Anticommutation bounds for the Ising–Dzyaloshinskii–Moriya model on a fan of 3 triangles

With Pauli matrices X, Y, Z on 5 sites, H is the sum of
−3ZᵢZⱼ + XᵢYⱼ − YᵢXⱼ on i–j = 1–2, 1–5, 2–3, 2–5, 3–4, 3–5, 4–5
Bound its lowest eigenvalue E₀.

Bounds, including those on the stars' eigenvalues, are rounded outwards (lower ones down, upper ones up). Percentages come from the printed bounds.

The 21 terms alone give E₀ ≥ −7×3 − 14×1 = −35. If strings P anticommute in pairs, (Σ cP)² = Σ c². Split H into such groups, and add up their minima:
  −3Z₁Z₂ + X₁Y₅ − Y₂X₅ ≥ −√11
  X₁Y₂ ≥ −1
  −Y₁X₂ − 3Z₂Z₃ ≥ −√10
  −3Z₁Z₅ + X₂Y₅ − Y₄X₅ ≥ −√11
  −Y₁X₅ − 3Z₂Z₅ + X₄Y₅ ≥ −√11
  X₂Y₃ − 3Z₃Z₄ + X₃Y₅ ≥ −√11
  −Y₂X₃ − Y₃X₄ − 3Z₃Z₅ ≥ −√11
  X₃Y₄ − Y₃X₅ − 3Z₄Z₅ ≥ −√11
So E₀ ≥ −6×√11 − 1 − √10 ≥ −24.063.

Halving some terms between two groups does better:
  −1.5Z₁Z₂ − Y₁X₅ + 0.5X₂Y₅ ≥ −√3.5
  −1.5Z₁Z₂ + X₂Y₃ − 0.5Y₂X₅ ≥ −√3.5
  X₁Y₂ − 3Z₂Z₃ + 0.5X₂Y₅ ≥ −√10.25
  −Y₁X₂ − 3Z₁Z₅ − 0.5Y₂X₅ ≥ −√10.25
  X₁Y₅ − 3Z₂Z₅ − Y₄X₅ ≥ −√11
  −Y₂X₃ − 3Z₃Z₄ − Y₃X₅ ≥ −√11
  X₃Y₄ − 3Z₃Z₅ + X₄Y₅ ≥ −√11
  −Y₃X₄ + X₃Y₅ − 3Z₄Z₅ ≥ −√11
So E₀ ≥ −2×√3.5 − 2×√10.25 − 4×√11 ≥ −23.412.

Or split H into stars, each with half of each of one site's bonds. Their lowest eigenvalues are at least −3.001 for {1,4}, −4.501 for {2,3} and −6.001 for {5}, so E₀ ≥ −21.005.

From above, take a stabilizer state with Z₁Z₂ = Z₁Z₅ = Z₂Z₃ = Z₃Z₄ = +1. Then Z₂Z₅ = Z₁Z₂·Z₁Z₅ = +1, Z₃Z₅ = Z₁Z₂·Z₁Z₅·Z₂Z₃ = +1 and Z₄Z₅ = Z₁Z₂·Z₁Z₅·Z₂Z₃·Z₃Z₄ = +1. The other 14 terms average 0, as each anticommutes with one of these (X₁Y₂ with Z₁Z₅, Y₁X₂ with Z₁Z₅, X₁Y₅ with Z₁Z₂, Y₁X₅ with Z₁Z₂, X₂Y₃ with Z₁Z₂, Y₂X₃ with Z₁Z₂, X₂Y₅ with Z₁Z₂, Y₂X₅ with Z₁Z₂, …). So E₀ ≤ −7×3 = −21.

Diagonalization certifies −21.00001 ≤ E₀ ≤ −20.99999. Relative to that upper bound, the groups are 11% off, the stars 0.024% and the stabilizer state <0.001%. A moment bound minimizes ⟨H⟩ requiring only ⟨O†O⟩ ≥ 0, for O in the span of 1 and:
  the 15 single Paulis (50 moments after symmetry): E₀ ≥ −30.766, 47% off
  the 21 terms, knowing only which anticommute (Lovász): E₀ ≥ −22.933, 9.2% off
  the terms, with their true products (101 moments): E₀ ≥ −21.00001, <0.001% off
  + all strings on a site or bond (255 moments): E₀ ≥ −21.00001, <0.001% off
  + products of touching terms (255 moments, 0.2 s): E₀ ≥ −21.00001, <0.001% off
  + products of any two terms (255 moments, 0.5 s): E₀ ≥ −21.00001, <0.001% off

Uncertified means of each type of term:
term | Lovász | last relaxation | a ground state
ZZ | 0.916 | 1.000 | 1.000
XY | −0.264 | 0.000 | 0.000
YX | 0.264 | 0.000 | 0.000